Bounds on the spread of a 2σu hole in difluorine

Difluorine, F₂, has a bond of 1.40 Å along z. Ĥ is the Coulomb Hamiltonian of 12 electrons (6 more are frozen) in 9 orbitals: 2σu² 1πu⁴ 3σg² 1πg⁴ of Hartree–Fock (RHF) in cc-pVTZ, and the span of their 3 most occupied MP2 natural virtuals. Its rounded integrals define a finite-basis problem, not the continuum one. Energies are in eV, with totals counted from E(RHF) = −198.754 Eh. The Fock levels are 2σu −40.65, 1πu −22.09, 3σg −20.52, 1πg −18.02, 3σu 5.91 and 2πu 37.64. Percentages are uncertified weights of vectors in excitations i → a of the RHF determinant (only the largest are listed).

ψ is the lowest of 362 ¹Ag states (in D₂h). An electron is suddenly removed from 2σu. Bound the probability F(t) that the ion is left less than t above ψ, from k Lanczos steps on the normalized hole state. Their diagonal and off-diagonal elements a_k and b_k are fixed by its first 2k energy moments (ψ comes from an untimed, verified diagonalization). Bounds are rounded outwards. Widths are taken from the printed bounds; other table entries, intermediate steps and diagnostics use unrounded values.

The 2σu spin orbital has occupation 0.9986, and its hole spreads over 768 ²B₁u states with mean a₁ = 40.824, against Koopmans' 40.65. The variance, b₁² = 7.090², is 65% 2σu 1πu → 2πu, 16% 3σg² → 3σu and 12% 3σg 1πg → 2πu. By Cantelli, F(33) ≤ 7.090²/(7.090² + 7.824²) < 0.452 and F(57) ≥ 16.176²/(7.090² + 16.176²) ≈ 0.838.

With a₂ = 85.160 and b₂ = 25.520, the orthonormal polynomials at t = 45 are p₁ = 4.176/7.090 = 0.5890 and p₂ = (−40.160×0.5890 − 7.090)/25.520 = −1.2047. So a line at 45 can hold at most 1/(1 + 0.5890² + 1.2047²) ≈ 0.358. It does so when the Lanczos matrix is extended to 3×3 with the diagonal element 45 − 25.520×0.5890/(−1.2047) ≈ 57.5, which gives the rounded weights 0.6324 at 37.5, 0.3573 at 45 and 0.0102 at 101. By the Chebyshev–Markov–Stieltjes inequalities, its weight below t, without and with that line, encloses the true one: F(45) is in [0.632, 0.990]. No gap is needed.

The chain goes on with (a, b) = (77.2, 46.6), (122.1, 42.1), …, and 32 steps take 12 ms. The table bounds F(t), and its last row the most that any cell of a fine partition of the energy axis can hold:
t | k = 1 | k = 2 | k = 4 | k = 8 | k = 16 | k = 32
33 | [0, 0.452] | [0, 0.164] | [0, 0.126] | [0.001, 0.115] | [0.005, 0.108] | [0.041, 0.042]
37 | [0, 0.775] | [0, 0.545] | [0, 0.508] | [0.037, 0.255] | [0.075, 0.157] | [0.119, 0.121]
39 | [0, 0.939] | [0, 0.909] | [0, 0.883] | [0.052, 0.556] | [0.086, 0.280] | [0.120, 0.121]
41 | [0, 1] | [0.081, 0.988] | [0.127, 0.983] | [0.148, 0.982] | [0.187, 0.981] | [0.959, 0.980]
43 | [0.086, 1] | [0.404, 0.990] | [0.456, 0.987] | [0.724, 0.983] | [0.907, 0.981] | [0.979, 0.980]
45 | [0.257, 1] | [0.632, 0.990] | [0.676, 0.988] | [0.887, 0.983] | [0.962, 0.981] | [0.979, 0.980]
49 | [0.570, 1] | [0.823, 0.992] | [0.858, 0.989] | [0.953, 0.984] | [0.976, 0.981] | [0.979, 0.980]
57 | [0.838, 1] | [0.922, 0.994] | [0.947, 0.990] | [0.972, 0.986] | [0.979, 0.981] | [0.979, 0.981]
any one line | ≤ 1 | ≤ 0.99 | ≤ 0.95 | ≤ 0.90 | ≤ 0.88 | ≤ 0.86

Diagonalization (uncertified) finds the main lines 0.041 at 31.20 (42% 1πu² → 3σu), 0.078 at 34.37 (53% 3σg² → 3σu), 0.86 at 40.84 (80% 2σu hole) and 0.0086 at 93.24 (62% 2σu 1πu → 2πu). By k = 32, at least 14% of the 2σu hole is provably outside its strongest line.

For each hole, the same bounds on F at a window's two ends bound the weight in it:
hole | occupation | a₁ | b₁ | k | heaviest Ritz line | window | weight in it
2σu | 0.999 | 40.82 | 7.09 | 32 | 0.859 at 40.84 | 39 to 43 | [0.858, 0.860]
1πu | 0.998 | 22.17 | 9.83 | 32 | 0.865 at 19.07 | 17 to 21 | [0.864, 0.866]
3σg | 0.957 | 22.51 | 8.35 | 32 | 0.960 at 21.09 | 19 to 23 | [0.959, 0.960]
1πg | 0.995 | 18.42 | 10.39 | 32 | 0.922 at 15.80 | 14 to 18 | [0.922, 0.923]